A bulk donor with Rashba coupling, in a Zeeman field

In effective atomic units, H = ½p² + 1.5(σ_xp_y − σ_yp_x) − ½σ_z − 1/r, with Pauli matrices σ. Enclose E, the lowest level with J_z = L_z + σ_z/2 = −1/2 and even parity in z, in the 3D continuum.

Bounds, including intermediate ones, are rounded outwards (lower ones down, upper ones up), and each ε up to which W ≥ 0 is proved is rounded down. Gaps and percentages come from the printed numbers.

Without the attraction, H₀ has the lowest band ½p² − √((1.5p_y)² + (1.5p_x)² + 0.5²). At its minimum the spin makes an angle with the field whose cosine is 2/9, and the energy is E₀ = −1.5²/2 − 0.5²/4.5 = −85/72.

Absorbing the coupling into a matrix gauge field costs at most (2.25 + 2.25)/2, so the diamagnetic inequality gives E ≥ −0.5 − 2.25 − 0.5 = −3.25. Giving 0.2p² to the attraction puts its lowest level in this sector, n = 1, at −0.5/0.4. Then the band of H₀ − 0.2p² starts at −1.5²/1.2 − 0.6·0.5²/4.5 = −229/120. Together, E ≥ −3.1584. From above, the trial function e^(−λr) with nℓ, m, spin = 1s, 0, ↓ has ⟨H⟩ = 0.5λ² − λ + 0.5, and λ = 1 gives E ≤ 0.

To prove E ≥ ε, show that H − ε has no negative eigenvalue. For a share t of the kinetic energy, write H − ε = [t(p² + λ²)/2 − 1/r] + W. The bracket is diagonal in the Sturmians, which are Coulomb functions with the common exponent λ and ⟨1/r⟩ = 1. Its entries are tλn − 1, with n = radial nodes + ℓ + 1, so only the first few are negative. If W ≥ 0, then W ≥ WP(PWP)⁻¹PW for any projector P (Aronszajn), and with P on a few Sturmians that leaves a finite matrix. For one function φ, with w = ⟨s, Wφ⟩ on each Sturmian s, the determinant changes sign, so that one negative eigenvalue is lifted, if ⟨φ, Wφ⟩ + Σw²/(tλn − 1) < 0. Sturmians left out of a table have w = 0.

Take t = 0.3, λ = 2.2 and ε = −2.38. Then the band of H₀ − 0.15p² starts at −1.5²/1.4 − 0.7·0.5²/4.5 ≥ −1.64604. That is at least ε + tλ²/2 = −1.654, so W ≥ 0. For the single Sturmian φ with nℓ, m, spin = 1s, 0, ↓,
  Wφ = [1.54/r − 0.04 + 1.5(σ_xp_y − σ_yp_x) − ½σ_z]φ.
The table has each operator's element between s and φ at λ = 1. By scaling, w is their sum with the weights −0.04/2.2 ≈ −0.018182, 1.5 and −0.5/2.2 ≈ −0.22727, plus 1.54 for s = φ.
s (nℓ, m, spin) | overlap | σ_xp_y − σ_yp_x | σ_z | w | tλn − 1 | w²/(tλn − 1)
1s, 0, ↓ | 1 | 0 | −1 | 1.749 | −0.34 | −8.997
2s, 0, ↓ | −√2/2 | 0 | √2/2 | −0.1478 | 0.32 | 0.06827
2p, −1, ↑ | 0 | −1 | 0 | −1.500 | 0.32 | 7.031
The last column and ⟨φ, Wφ⟩ = 1.749 add up to −0.15 < 0. That lifts the bracket's only negative entry, so E ≥ −2.38.

A mixture φ = Σ c·s does better, at t = 0.3, λ = 1.8 and ε = −2.18. Then the band of H₀ − 0.15p² starts at −1.5²/1.4 − 0.7·0.5²/4.5 ≥ −1.64604. That covers ε + tλ²/2 = −1.694. With ⟨X⟩ for ⟨s, Xφ⟩ at λ = 1.8,
  w = ⟨s, Wφ⟩ = 1.26·n·c + 0.56⟨1⟩ + 1.5⟨σ_xp_y − σ_yp_x⟩ − 0.5⟨σ_z⟩.
s (nℓ, m, spin) | c | ⟨1⟩ | ⟨σ_xp_y − σ_yp_x⟩ | ⟨σ_z⟩ | w | tλn − 1 | w²/(tλn − 1)
1s, 0, ↓ | 10 | 5.163 | −5.000 | −5.163 | 10.57 | −0.46 | −242.9
2s, 0, ↓ | 1 | −2.8173 | 0 | 2.8173 | −0.4663 | 0.08 | 2.718
2p, −1, ↑ | 5 | 5.556 | −10.00 | 5.556 | −2.067 | 0.08 | 53.41
3s, 0, ↓ | 0 | −0.6804 | 2.887 | 0.6804 | 3.609 | 0.62 | 21.01
3p, −1, ↑ | 0 | −2.778 | −1.414 | −2.778 | −2.288 | 0.62 | 8.443
3d, 0, ↓ | 0 | 0 | −4.082 | 0 | −6.123 | 0.62 | 60.47
Here Σ cw = 94.90 and the last column sums to −96.85. Their total is negative, so E ≥ −2.18.

Now P takes all Sturmians with n ≤ N. The upper bound is Rayleigh–Ritz's in the same shells, with its own λ, and both are checked in interval arithmetic.
N | functions | λ | t | lower | upper | gap/binding | seconds, given λ
1 | 1 | 2.1 | 0.32 | −2.40 | 0.0 | 3.1 | 0.009
2 | 3 | 2 | 0.28 | −2.17 | −1.65 | 0.68 | 0.009
3 | 6 | 2 | 0.24 | −2.013 | −1.849 | 0.21 | 0.009
5 | 15 | 2 | 0.227 | −1.9547 | −1.9406 | 0.018 | 0.01
7 | 28 | 2 | 0.226 | −1.94954 | −1.94849 | 0.0014 | 0.01
10 | 55 | 2 | 0.226 | −1.9491512 | −1.949132 | 2.5e-5 | 0.02
14 | 105 | 2 | 0.22 | −1.949143827 | −1.949143749 | 1.0e-7 | 0.02
λ and t are only roughly tuned in each row, so a row can do worse than an earlier bound. The binding energy obeys 0.768588193 ≤ E₀ − E ≤ 0.768588272, and relative gaps use its lower end. The earlier lower bounds fall short of the best upper one by 169% (diamagnetic inequality), 157% (shared kinetic energy), 56% (one-function projection) and 30% (mixture).

Perturbation theory from −1/2 adds 0.5 at first order, and −2.25 (ℓ = 1) at second order. Its total, −2.250, is below the best lower bound by 39% of the binding energy.

Keeping only the lowest angular momenta, at N = 10 and the same λ, with t searched afresh:
max ℓ | its weight in ψ at N = 14 (uncertified) | lower | upper
0 | 0.3769 | −2.38 | 0.1
1 | 0.4977 | −2.13 | −1.73
2 | 0.0769 | −2.003 | −1.883
3 | 0.0387 | −1.967 | −1.933
4 | 0.0066 | −1.9529 | −1.9445

At N = 10 and λ = 2, a small t leaves more Sturmians with tλn < 1, and a large t makes W ≥ 0 fail sooner:
t | 1/(tλ) | W ≥ 0 is proved up to ε = | lower
0.02 | 25.0 | −1.2425 | none found
0.06 | 8.33 | −1.3691 | −1.94953
0.1 | 5.00 | −1.5000 | −1.949224
0.226 | 2.21 | −1.9485 | −1.9491512
0.45 | 1.11 | −2.9761 | −2.98

The best Ritz function's moments (uncertified), with the first trial's in brackets, are ⟨1/r⟩ ≈ 1.24 (1.00), ⟨r⟩ ≈ 1.16 (1.50), ⟨σ_xp_y − σ_yp_x⟩ ≈ −1.72 (0) and ⟨σ_z⟩ ≈ 0.0784 (−1.00).

Other levels, bounded the same way:
sector | level | lower | upper | level − E ≥ | ≤
J_z = 1/2, even in z | 1 | −2.08960 | −2.08959 | −0.14046 | −0.14044
J_z = 3/2, even in z | 1 | −1.64403 | −1.64402 | 0.30511 | 0.30513
J_z = −3/2, even in z | 1 | −1.60585 | −1.60584 | 0.34329 | 0.34331

The sector's lowest level of H + gσ_z is concave in g, and its slope is the mean ⟨σ_z⟩. So the chords between lower bounds at ±g and E ≤ −1.949143749 enclose that mean.
g | lower at g | lower at −g | mean ≥ | ≤
0.1 | −1.943521370 | −1.959186832 | 0.056 | 0.101
0.01 | −1.948382398 | −1.949949470 | 0.0761 | 0.0806
0.002 | −1.948988003 | −1.949301419 | 0.07787 | 0.07884